The lowest [3,1]G level of four electrons on a many-valley donor of charge 4, by projecting the repulsion

In an isotropic effective-mass model, four electrons with spin and valley labels are bound to a fixed charge Z = 4. In the continuum and in effective hartree, H = Σᵢ(pᵢ²/2 − 4/rᵢ) + Σᵢ<ⱼ 1/rᵢⱼ. The sector [3,1]G has an orbital function of Young symmetry [3,1] (three electrons can share an orbital, but not four), L = 4 and even parity, with multiplets at E₁ ≤ E₂ ≤ …. Enclose E₁.

Bounds and ranges are rounded outwards (lower ends down, upper ends up), with levels without repulsion and the blocks' levels rounded down. The shares kept and each step's gap come from the printed numbers.

Without repulsion the orbitals lie at −8/n², and [3,1]G begins with 1s³5g at −24.32; 1s³6g at −24.223. So E₁ ≥ −24.32. As Z → ∞ the lowest level becomes 1s³5g. The hydrogenic Slater integrals of 1s³5g, in units of Z, are F⁰ = 5/8 for 1s²; F⁰ = 0.04000, G⁴ = 325/3265173504 for 1s5g.

For a projector P on pair functions, Cauchy–Schwarz gives 1/r₁₂ ≥ P(P r₁₂ P)⁻¹P (Bazley). With a single function this replaces ⟨1/r₁₂⟩ by 1/⟨r₁₂⟩. At Z = 4 the six pairs of 1s³5g [3,1]G are:
pair | number | ⟨1/r₁₂⟩ | ⟨r₁₂⟩ | share kept
1s² [2]S | 3 | F⁰ = 2.500 | 0.5469 | 73%
1s5g [1,1]G | 2 | F⁰ − G⁴/9 = 0.1600 | 6.885 | 91%
1s5g [2]G | 1 | F⁰ + G⁴/9 = 0.1600 | 6.885 | 91%
Summed over pairs, that keeps 5.92 of a repulsion of 7.98.

Let P cover all pairs from 1s, 5g, so that an electron outside this set feels no repulsion. Lower all omitted orbitals of each l to the first of them, written for instance ≥6g (Fox). This comparison Hamiltonian splits into blocks. The inner block, with all four in the set, has 13 states, starting at −18.399. The others have infinitely degenerate levels. Here are the lowest few, one for each symmetry of the core, which is named by its largest component:
1s³ [3]S + ≥6g: −18.515 − 8/36 ≥ −18.738
1s² [2]S + ≥2p, ≥4f: −14.172 − 8/4 − 8/16 ≥ −16.672
1s²5g [2,1]G + ≥2s: −14.201 − 8/4 ≥ −16.201
1s²5g [3]G + ≥2s: −14.201 − 8/4 ≥ −16.201
The first undercuts −18.399, so E₁ ≥ −18.738.

Next we add hydrogenic shells or compact orbitals r^(l+j) exp(−8r), j = 0, 1, …, whose one-electron levels are also replaced by lower bounds. Compact (1,1) means one s and one p in all. At each step E₁ lies above the lesser of the two block columns, and below full CI in the same orbitals, all verified in interval arithmetic. Gaps are relative to 7.022, the best CI energy's rise above −24.32, and times leave out the integrals and the other moves.
step | added | states | inner block's lowest level | lowest other block | CI | gap | seconds | other moves tried, and their gaps
1 | 1s, 5g | 13 | −18.399 | [3]S + ≥6g at −18.738 | −16.340 | 34% | 1.2 | –
2 | compact (1,1) | 43 | −17.774 | [3]S + ≥6g at −18.112 | −16.623 | 21% | 0.1 | 6g–7g: 30%
3 | compact (2,2,1) | 363 | −17.447 | [3]S + ≥6g at −17.786 | −16.940 | 12% | 0.8 | 6g–7g: 17%
4 | 6g–7g | 2719 | −17.573 | [3]S + ≥8g at −17.688 | −17.108 | 8.3% | 2.6 | compact (3,3,2,1): 8.4%
5 | compact (3,3,2,1) | 10089 | −17.447 | [3]S + ≥8g at −17.561 | −17.239 | 4.6% | 5.9 | 8g–9g: 7.4%
6 | compact (5,4,3,2) | 30908 | −17.396 | [3]S + ≥8g at −17.510 | −17.298 | 3.0% | 15 | 8g–9g: 3.8%
Step 4 moves the limiting block's ≥6g to ≥8g, worth 8(1/36 − 1/64) = 0.0972, and the bound, now set by [3]S + ≥8g, gains 0.098. The block [3]S + ≥8g still limits the last step. Further shells weren't added, within the limits set on the ladder. Thus −17.510 ≤ E₁ ≤ −17.298, from step 6.

These diagnostics are uncertified, and use unrounded values. The last CI state's repulsion of 6.13 comes mainly from the pair symmetries below. The fourth column is the share that the projection misses in each step's own CI state, or a dash if that has no such pairs. The last is how far the lowest inner level, whichever state that then is, falls if this symmetry's repulsion is dropped.
symmetry | pairs | repulsion | missed at steps 1–6 | fall
[2]S | 2.99 | 5.92 | 27%, 6.7%, 2.8%, 2.8%, 1.8%, 1.4% | 6.62
[1,1]G | 2.00 | 0.132 | 9.2%, 9.2%, 9.3%, 0.77%, 0.77%, 0.78% | 0.169
[2]G | 1.00 | 0.0659 | 9.2%, 9.2%, 9.3%, 0.77%, 0.77%, 0.78% | 0.0694
[2]P° | 0.01 | 0.0133 | –, 21%, 7.1%, 7.1%, 3.5%, 2.7% | 0.0156
In all 0.084 is missed, 98% of it in [2]S pairs, against a last gap of 0.212 that includes a drop of 0.114 to the block [3]S + ≥8g. Traces aside, the CI state (in brackets, the inner block's) has 2.993 (2.994) s, 0.006 (0.006) p and 1.000 (1.000) g electrons, and in unscreened orbitals it includes 50% (42%) 1s³6g, 34% (43%) 1s³7g and 6.1% (5.0%) 1s³5g.

The [3,1]G continuum starts at the lowest [3]S level of three electrons, which a separate calculation puts in [−17.30, −17.29]. The bounds don't show that E₁ lies below the edge, but only that it's bound by at most 0.22. With the inner block's next level in place of its lowest, the best step gives only E₂ ≥ −17.510, which proves no gap above E₁.

Beyond first order, Δ = E₁ + (38/25)Z² − 1.99500Z lies in [−1.170, −0.958]. Projection and CI at other charges give:
Z = 6 (1s, 5g–7g + 14 compact): E₁ in [−43.989, −43.724], Δ in [−1.239, −0.974]
Z = 10 (1s, 5g–7g + 14 compact): E₁ in [−133.338, −133.027], Δ in [−1.288, −0.977]